NH₄¹⁰⁺ as an even chain of five: a two-sided bound from Temple's inequality, with the next level bounded by Sturmians

An electron moves around these fixed nuclei, with positions (x, y, z) in bohr:
  1: charge 7 at (0, 0, −0.003)
  2: charge 1 at (0, 0, 0.117)
  3: charge 1 at (0, 0, 0.237)
  4: charge 1 at (0, 0, 0.357)
  5: charge 1 at (0, 0, 0.477)
E is the ground-state energy. In atomic units, without the constant repulsion between the nuclei, H = −∇²/2 + V, where V is the sum over the nuclei of −(charge)/(distance from the nucleus). Write Δ for ∇².
A variational calculation with many Gaussians gives E ≈ −39.605 (computed). It guides the search, but the proof does not rely on it. The task is to bound E from both sides, without a basis set. Proved bounds are rounded outwards at each step, and the window comes from the printed bounds.

Let E₁ be the next level among states that are even in x and y, as the lowest one is. On these states (H − E)(H − E₁) ≥ 0, as no level lies between. For a trial state with mean ⟨H⟩ < E₁ and variance σ² = ⟨H²⟩ − ⟨H⟩², that gives
  ⟨H⟩ − σ²/(E₁ − ⟨H⟩) ≤ E ≤ ⟨H⟩ (Temple's inequality).
E₁ may be replaced by a proved lower bound that is still above ⟨H⟩, but not by a variational estimate, which is too high. So first bound E₁ from below.

Let T = (k² − ∇²)/2. By the Birman–Schwinger principle, H has as many levels below −k²/2 as −kT⁻¹V has eigenvalues above k. For one nucleus of charge Z, that operator's eigenvalues are Z/n, and its eigenfunctions are the Sturmians of shell n, which are hydrogen-like orbitals that all have the exponent k. Keep the shells n ≤ N on each nucleus, and raise its other eigenvalues to Z/(N + 1). In the inner product ⟨f|T|g⟩, that gives
  −kT⁻¹V ≤ C + F,
where the number C is the sum of Z/(N + 1) over the nuclei, and F is the sum of Z(1/n − 1/(N + 1)) times the projection on each shell that is kept. F has finite rank, so its eigenvalues are those of a small matrix of the Sturmians' overlaps. These are polynomials times exponentials, such as (1 + kR) exp(−kR) for two 1s Sturmians a distance R apart. If C plus F's second largest eigenvalue on these states is at most k, then E₁ ≥ −k²/2. Here are the smallest such k, rounded up, as shells are added:
  N | size of the matrix | C | k | F's two largest eigenvalues | −k²/2, rounded down
  1 | 5 | 5.500 | 6.51 | 4.162, 1.009 | −22
  2 | 15 | 3.667 | 6.01 | 5.875, 2.336 | −19
One more step, not shown, raises the bound by less than 5% of its distance from the computed E, so it is not kept. At k = 6.01, the condition was verified in interval arithmetic, which proves E₁ ≥ −19.

Terms that are alike share a coefficient, and are written as sums:
  Σ is over all the nuclei
  Σ_A is over nucleus 1
  Σ_D is over nucleus 4
  Σ_F is over nucleus 5
  Σ_K is over the pair (1, 2), 0.12 apart
  Σ_L is over the pair (2, 3), 0.12 apart
  Σ_M is over the pair (3, 4), 0.12 apart
  Σ_N is over the pair (4, 5), 0.12 apart
Inside a sum, a is the electron's distance from the first nucleus and b from the second. So |∇a| = 1 and Δa = 2/a, and c = ∇a·∇b is the cosine of the angle between the directions to the two nuclei. Also r² = x² + y² + z².

Now take ψ = P, with P a combination of Slater-like functions, so that Hψ = VP − ΔP/2. The variance is the mean square of Hψ/ψ − ⟨H⟩, the deviation of the local energy. The tables of regions show where that is large, but do not steer the search. Each round scans a fixed list of functions, with exponents and constants sized from the variational calculation, skipping any that are nearly combinations of those in use. Of the candidates that do not raise ⟨H⟩ too far, it keeps the one that gives the least σ². The others shown are sampled afterwards, favouring a low σ² or ⟨H⟩ but leaving out near-ties with the one kept. These rounds are only computed, and the last state is then treated rigorously.

Using the computed E, draw an exponent at random near 0.9√(−2E), and round it. Start with equal orbitals on all the nuclei, P = Σ(exp(−7.6a)).
Then ⟨H⟩ ≈ −29.8 and σ² ≈ 580. Temple's correction is about 580/11 ≈ 53.

Round 1. The variance comes from these regions:
  region | probability | share of σ² | mean deviation there
  within 0.05 of nucleus 1 | 1% | 13% | −80
  within 0.05 of nucleus 2 | 1% | 8% | 32
  within 0.05 of nucleus 3 | 2% | 12% | 50
  within 0.05 of nucleus 4 | 1% | 15% | 60
  within 0.05 of nucleus 5 | 1% | 18% | 90
  in between | 82% | 33% | −2
  over 0.3 from every nucleus | 12% | 1% | −5
Some of the candidates have these Laplacians:
  f = exp(−10√(0.03 + r²)), Δf = (100r²/(0.03 + r²) + 10r²/((0.03 + r²)√(0.03 + r²)) − 30/√(0.03 + r²)) exp(−10√(0.03 + r²)).
  f = Σ_K(exp(−6.08a − 1.52b)), Δf = Σ_K((−12.16/a − 3.04/b + 2.3104(17 + 8c)) exp(−6.08a − 1.52b)).
  f = Σ_A(exp(−7.6a)/(0.5 + a)), Δf = Σ_A((−15.2/(a(0.5 + a)) + 57.76/(0.5 + a) − 2/(a(0.5 + a)²) + 15.2/(0.5 + a)² + 2/(0.5 + a)³) exp(−7.6a)).
  f = Σ_M(ab exp(−10a − 10b)), Δf = Σ_M((2a/b + 2b/a − 20a(2 + c) − 20b(2 + c) + 2c + 200ab(1 + c)) exp(−10a − 10b)).
  f = Σ_A(exp(−7.6a)), Δf = Σ_A((57.76 − 15.2/a) exp(−7.6a)).
  f = Σ_L((a + b) exp(−3.8a − 3.8b)), Δf = Σ_L((2/a − 7.6(a + b)/a + 2/b − 7.6(a + b)/b − 15.2(1 + c) + 28.88(1 + c)(a + b)) exp(−3.8a − 3.8b)).
  f = exp(−7.6√(0.1 + r²)), Δf = (57.76r²/(0.1 + r²) + 7.6r²/((0.1 + r²)√(0.1 + r²)) − 22.8/√(0.1 + r²)) exp(−7.6√(0.1 + r²)).
With the coefficients that minimize σ² for each of the 90 candidates, the results include:
  function | its coefficient | ⟨H⟩ | σ²
  exp(−10√(0.03 + r²)) | 10 | −36.10 | 460
  Σ_K(exp(−6.08a − 1.52b)) | 73 | −39.38 | 41.0
  Σ_A(exp(−7.6a)/(0.5 + a)) | 3.4 | −38.15 | 188
  Σ_M(ab exp(−10a − 10b)) | 180 | −29.02 | 443
  Σ_A(exp(−7.6a)) | 21 | −39.18 | 30.4
  Σ_L((a + b) exp(−3.8a − 3.8b)) | 12 | −31.29 | 273
  exp(−7.6√(0.1 + r²)) | 22 | −34.63 | 368
Keep Σ_A(exp(−7.6a)). Rounded, P = Σ(exp(−7.6a)) + 20 Σ_A(exp(−7.6a)).
Then ⟨H⟩ ≈ −39.2 and σ² ≈ 30. Temple's correction is about 30/20 ≈ 1.5.

Round 2. The variance comes from these regions:
  region | probability | share of σ² | mean deviation there
  within 0.05 of nucleus 1 | 4% | 11% | 5
  within 0.05 of nucleus 2 | 1% | 13% | −17
  within 0.05 of nucleus 3 | under 0.5% | 1% | −3
  within 0.05 of nucleus 4 | under 0.5% | 5% | 25
  within 0.05 of nucleus 5 | under 0.5% | 10% | 60
  in between | 82% | 53% | −0.6
  over 0.3 from every nucleus | 13% | 7% | 3.8
Some of the candidates have these Laplacians:
  f = Σ_F(exp(−20a)), Δf = Σ_F((400 − 40/a) exp(−20a)).
  f = Σ_N(exp(−7.6a − 3.8b)), Δf = Σ_N((−15.2/a − 7.6/b + 14.44(5 + 4c)) exp(−7.6a − 3.8b)).
  f = Σ_K(b exp(−7.6a)), Δf = Σ_K((2/b − 15.2b/a + 57.76b − 15.2c) exp(−7.6a)).
  f = Σ_K((a − b) exp(−7.6a)), Δf = Σ_K((2/a − 15.2(a − b)/a − 2/b + 15.2(c − 1) + 57.76(a − b)) exp(−7.6a)).
  f = Σ_K(exp(−3.8a − 3.8b)), Δf = Σ_K((−7.6/a − 7.6/b + 28.88(1 + c)) exp(−3.8a − 3.8b)).
With the coefficients that minimize σ² for each of the 89 candidates, the results include:
  function | its coefficient | ⟨H⟩ | σ²
  Σ_F(exp(−20a)) | −0.42 | −39.19 | 27.0
  Σ_N(exp(−7.6a − 3.8b)) | −1.4 | −39.24 | 23.4
  Σ_K(b exp(−7.6a)) | −13 | −39.42 | 20.5
  Σ_K((a − b) exp(−7.6a)) | 24 | −39.33 | 13.4
  Σ_K(exp(−3.8a − 3.8b)) | 9.6 | −39.35 | 11.5
Keep Σ_K(exp(−3.8a − 3.8b)). Rounded, P = Σ(exp(−7.6a)) + 40 Σ_A(exp(−7.6a)) + 10 Σ_K(exp(−3.8a − 3.8b)).
Then ⟨H⟩ ≈ −39.33 and σ² ≈ 12. Temple's correction is about 12/20 ≈ 0.60.

Round 3. The variance comes from these regions:
  region | probability | share of σ² | mean deviation there
  within 0.05 of nucleus 1 | 4% | 2% | −2.1
  within 0.05 of nucleus 2 | 1% | 4% | −1
  within 0.05 of nucleus 3 | under 0.5% | 9% | −17
  within 0.05 of nucleus 5 | under 0.5% | 3% | 32
  over 0.3 from every nucleus | 13% | 19% | 4.0
  elsewhere | 82% | 63% | −0.5
Some of the candidates have these Laplacians:
  f = Σ_F(exp(−7.6a)/(0.2 + a)), Δf = Σ_F((−15.2/(a(0.2 + a)) + 57.76/(0.2 + a) − 2/(a(0.2 + a)²) + 15.2/(0.2 + a)² + 2/(0.2 + a)³) exp(−7.6a)).
  f = Σ_M(exp(−7.6b)/(0.5 + a)), Δf = Σ_M((−15.2/(b(0.5 + a)) + 57.76/(0.5 + a) − 2/(a(0.5 + a)²) + 15.2c/(0.5 + a)² + 2/(0.5 + a)³) exp(−7.6b)).
  f = Σ_L(ab exp(−3.8a − 3.8b)), Δf = Σ_L((2a/b + 2b/a − 7.6a(2 + c) − 7.6b(2 + c) + 2c + 28.88ab(1 + c)) exp(−3.8a − 3.8b)).
  f = Σ_K(b² exp(−7.6a)), Δf = Σ_K((6 − 15.2b²/a + 57.76b² − 30.4bc) exp(−7.6a)).
  f = Σ_A(a exp(−7.6a)), Δf = Σ_A((2/a − 30.4 + 57.76a) exp(−7.6a)).
  f = Σ_L(exp(−7.6b)/(0.5 + a)), Δf = Σ_L((−15.2/(b(0.5 + a)) + 57.76/(0.5 + a) − 2/(a(0.5 + a)²) + 15.2c/(0.5 + a)² + 2/(0.5 + a)³) exp(−7.6b)).
With the coefficients that minimize σ² for each of the 87 candidates, the results include:
  function | its coefficient | ⟨H⟩ | σ²
  Σ_F(exp(−7.6a)/(0.2 + a)) | −0.12 | −39.37 | 10.4
  Σ_M(exp(−7.6b)/(0.5 + a)) | no gain (meaning under about 1%)
  Σ_L(ab exp(−3.8a − 3.8b)) | −45 | −39.42 | 8.32
  Σ_K(b² exp(−7.6a)) | −44 | −39.53 | 6.11
  Σ_A(a exp(−7.6a)) | −9.9 | −39.45 | 9.58
  Σ_L(exp(−7.6b)/(0.5 + a)) | 2.0 | −39.39 | 8.76
Keep Σ_K(b² exp(−7.6a)). Rounded, P = Σ(exp(−7.6a)) + 34 Σ_A(exp(−7.6a)) + 8 Σ_K(exp(−3.8a − 3.8b)) − 40 Σ_K(b² exp(−7.6a)).
Then ⟨H⟩ ≈ −39.52 and σ² ≈ 6.2. Temple's correction is about 6.2/21 ≈ 0.30.

Round 4. The variance comes from these regions:
  region | probability | share of σ² | mean deviation there
  within 0.05 of nucleus 1 | 4% | under 0.5% | 0.35
  within 0.05 of nucleus 2 | 2% | 7% | 1
  within 0.05 of nucleus 3 | under 0.5% | 12% | −14
  within 0.05 of nucleus 4 | under 0.5% | 2% | 4
  within 0.05 of nucleus 5 | under 0.5% | 12% | 41
  in between | 84% | 64% | within ±0.05
  over 0.3 from every nucleus | 10% | 3% | 0.3
Some of the candidates have these Laplacians:
  f = z² exp(−10√(0.1 + r²)), Δf = (2 + 100r²z²/(0.1 + r²) + 10r²z²/((0.1 + r²)√(0.1 + r²)) − 70z²/√(0.1 + r²)) exp(−10√(0.1 + r²)).
  f = Σ_M(exp(−7.6a)/(0.5 + b)), Δf = Σ_M((−15.2/(a(0.5 + b)) + 57.76/(0.5 + b) − 2/(b(0.5 + b)²) + 15.2c/(0.5 + b)² + 2/(0.5 + b)³) exp(−7.6a)).
  f = Σ_L((b² − a²) exp(−20b)), Δf = Σ_L((40a²/b − 120b − 400a² + 80ac + 400b²) exp(−20b)).
  f = Σ_L(exp(−7.6a)/(0.2 + b)), Δf = Σ_L((−15.2/(a(0.2 + b)) + 57.76/(0.2 + b) − 2/(b(0.2 + b)²) + 15.2c/(0.2 + b)² + 2/(0.2 + b)³) exp(−7.6a)).
  f = Σ_L(exp(−3.8a − 3.8b)), Δf = Σ_L((−7.6/a − 7.6/b + 28.88(1 + c)) exp(−3.8a − 3.8b)).
With the coefficients that minimize σ² for each of the 86 candidates, the results include:
  function | its coefficient | ⟨H⟩ | σ²
  z² exp(−10√(0.1 + r²)) | 340 | −39.538 | 5.32
  Σ_M(exp(−7.6a)/(0.5 + b)) | 1.9 | −39.552 | 3.39
  Σ_L((b² − a²) exp(−20b)) | −15 | −39.526 | 5.86
  Σ_L(exp(−7.6a)/(0.2 + b)) | 0.29 | −39.529 | 5.64
  Σ_L(exp(−3.8a − 3.8b)) | 6.8 | −39.570 | 2.48
Keep Σ_L(exp(−3.8a − 3.8b)). Rounded, P = Σ(exp(−7.6a)) + 64 Σ_A(exp(−7.6a)) + 10 Σ_K(exp(−3.8a − 3.8b)) − 90 Σ_K(b² exp(−7.6a)) + 7 Σ_L(exp(−3.8a − 3.8b)).
Then ⟨H⟩ ≈ −39.57 and σ² ≈ 2.5. Temple's correction is about 2.5/21 ≈ 0.12.

Round 5. The variance comes from these regions:
  region | probability | share of σ² | mean deviation there
  within 0.05 of nucleus 1 | 4% | 1% | 0.1
  within 0.05 of nucleus 2 | 2% | 17% | 1
  within 0.05 of nucleus 3 | under 0.5% | 5% | 2
  within 0.05 of nucleus 4 | under 0.5% | 3% | −9
  within 0.05 of nucleus 5 | under 0.5% | 3% | 14
  in between | 85% | 53% | within ±0.05
  over 0.3 from every nucleus | 9% | 18% | −0.6
Some of the candidates have these Laplacians:
  f = Σ_M((a − b) exp(−7.6a)), Δf = Σ_M((2/a − 15.2(a − b)/a − 2/b + 15.2(c − 1) + 57.76(a − b)) exp(−7.6a)).
  f = Σ_L(exp(−10a − 10b)), Δf = Σ_L((−20/a − 20/b + 200 + 200c) exp(−10a − 10b)).
With the coefficients that minimize σ² for each of the 85 candidates, the results include:
  function | its coefficient | ⟨H⟩ | σ²
  Σ_M((a − b) exp(−7.6a)) | 6.7 | −39.578 | 2.16
  Σ_L(exp(−10a − 10b)) | −3.9 | −39.583 | 1.58
  Σ_L(exp(−7.6a)/(0.2 + b)) | −0.88 | −39.580 | 1.73
  Σ_L((b² − a²) exp(−20b)) | 9.2 | −39.572 | 2.45
Keep Σ_L(exp(−10a − 10b)). Rounded, P = Σ(exp(−7.6a)) + 66 Σ_A(exp(−7.6a)) + 10 Σ_K(exp(−3.8a − 3.8b)) − 90 Σ_K(b² exp(−7.6a)) + 10 Σ_L(exp(−3.8a − 3.8b)) − 4 Σ_L(exp(−10a − 10b)).
Then ⟨H⟩ ≈ −39.583 and σ² ≈ 1.6. Temple's correction is about 1.6/21 ≈ 0.076.

Round 6. The variance comes from these regions:
  region | probability | share of σ² | mean deviation there
  within 0.05 of nucleus 1 | 4% | 7% | −1.4
  within 0.05 of nucleus 2 | 2% | 4% | −1.2
  within 0.05 of nucleus 3 | under 0.5% | 2% | −1.8
  within 0.05 of nucleus 4 | under 0.5% | 5% | −9
  within 0.05 of nucleus 5 | under 0.5% | 4% | 12
  in between | 85% | 55% | 0.1
  over 0.3 from every nucleus | 9% | 23% | −0.3
Some of the candidates have these Laplacians:
  f = Σ_A(a² exp(−20a)), Δf = Σ_A((6 − 120a + 400a²) exp(−20a)).
  f = Σ_M(exp(−1.52a − 6.08b)), Δf = Σ_M((−3.04/a − 12.16/b + 2.3104(17 + 8c)) exp(−1.52a − 6.08b)).
  f = z exp(−10√(0.03 + r²)), Δf = (100r²z/(0.03 + r²) + 10r²z/((0.03 + r²)√(0.03 + r²)) − 50z/√(0.03 + r²)) exp(−10√(0.03 + r²)).
  f = z exp(−7.6√(0.03 + r²))/(0.03 + r²), Δf = (−38z/((0.03 + r²)√(0.03 + r²)) − 10z/(0.03 + r²)² + 57.76r²z/(0.03 + r²)² + 38r²z/((0.03 + r²)²√(0.03 + r²)) + 8r²z/(0.03 + r²)³) exp(−7.6√(0.03 + r²)).
With the coefficients that minimize σ² for each of the 84 candidates, the results include:
  function | its coefficient | ⟨H⟩ | σ²
  Σ_A(a² exp(−20a)) | −200 | −39.587 | 1.36
  Σ_M(exp(−7.6b)/(0.5 + a)) | 1.1 | −39.584 | 1.33
  Σ_K(b exp(−7.6a)) | −28 | −39.600 | 0.717
  Σ_M(exp(−1.52a − 6.08b)) | 2.9 | −39.584 | 1.32
  z exp(−10√(0.03 + r²)) | 43 | −39.589 | 1.28
  z exp(−7.6√(0.03 + r²))/(0.03 + r²) | 1.4 | −39.593 | 0.981
Keep Σ_K(b exp(−7.6a)). Rounded, P = Σ(exp(−7.6a)) + 75 Σ_A(exp(−7.6a)) + 6 Σ_K(exp(−3.8a − 3.8b)) − 50 Σ_K(b² exp(−7.6a)) + 14 Σ_L(exp(−3.8a − 3.8b)) − 6.7 Σ_L(exp(−10a − 10b)) − 28 Σ_K(b exp(−7.6a)).
Then ⟨H⟩ ≈ −39.599 and σ² ≈ 0.72. Temple's correction is about 0.72/21 ≈ 0.034.

Round 7. The variance comes from these regions:
  region | probability | share of σ² | mean deviation there
  within 0.05 of nucleus 1 | 4% | 5% | 0.5
  within 0.05 of nucleus 2 | 2% | 11% | 0.5
  within 0.05 of nucleus 3 | under 0.5% | 9% | within ±0.05
  within 0.05 of nucleus 4 | under 0.5% | 14% | −8
  within 0.05 of nucleus 5 | under 0.5% | 6% | 9
  in between | 84% | 40% | within ±0.05
  over 0.3 from every nucleus | 10% | 15% | −0.1
Some of the candidates have these Laplacians:
  f = Σ_N(exp(−7.6a)/(0.2 + b)), Δf = Σ_N((−15.2/(a(0.2 + b)) + 57.76/(0.2 + b) − 2/(b(0.2 + b)²) + 15.2c/(0.2 + b)² + 2/(0.2 + b)³) exp(−7.6a)).
  f = Σ_D(a³ exp(−7.6a)), Δf = Σ_D((12a − 60.8a² + 57.76a³) exp(−7.6a)).
  f = z² exp(−7.6√(0.03 + r²))/(0.03 + r²), Δf = (2/(0.03 + r²) − 53.2z²/((0.03 + r²)√(0.03 + r²)) − 14z²/(0.03 + r²)² + 57.76r²z²/(0.03 + r²)² + 38r²z²/((0.03 + r²)²√(0.03 + r²)) + 8r²z²/(0.03 + r²)³) exp(−7.6√(0.03 + r²)).
  f = Σ_K(exp(−10a − 10b)), Δf = Σ_K((−20/a − 20/b + 200 + 200c) exp(−10a − 10b)).
With the coefficients that minimize σ² for each of the 81 candidates, the results include:
  function | its coefficient | ⟨H⟩ | σ²
  Σ_N(exp(−7.6a)/(0.2 + b)) | 2.0 | −39.601 | 0.472
  Σ_D(a³ exp(−7.6a)) | no gain
  z² exp(−7.6√(0.03 + r²))/(0.03 + r²) | no gain
  Σ_K(exp(−10a − 10b)) | −5.0 | −39.602 | 0.413
Keep Σ_K(exp(−10a − 10b)). Rounded, P = Σ(exp(−7.6a)) + 74 Σ_A(exp(−7.6a)) + 6.1 Σ_K(exp(−3.8a − 3.8b)) − 9 Σ_K(b² exp(−7.6a)) + 12 Σ_L(exp(−3.8a − 3.8b)) − 5.5 Σ_L(exp(−10a − 10b)) − 50 Σ_K(b exp(−7.6a)) − 5 Σ_K(exp(−10a − 10b)).
Then ⟨H⟩ ≈ −39.602 and σ² ≈ 0.42. Temple's correction is about 0.42/21 ≈ 0.020.
One more round still finds a gain, but only seven rounds were planned, so stop here.

For the last state kept, integration with interval arithmetic on boxes, with separate bounds at the nuclei and far away, gives −39.6028 ≤ ⟨H⟩ ≤ −39.6008 and σ² ≤ 0.427. Temple's correction is at most 0.427/20.6 ≤ 0.0208, which proves −39.6236 ≤ E ≤ −39.6008, a window of 0.023.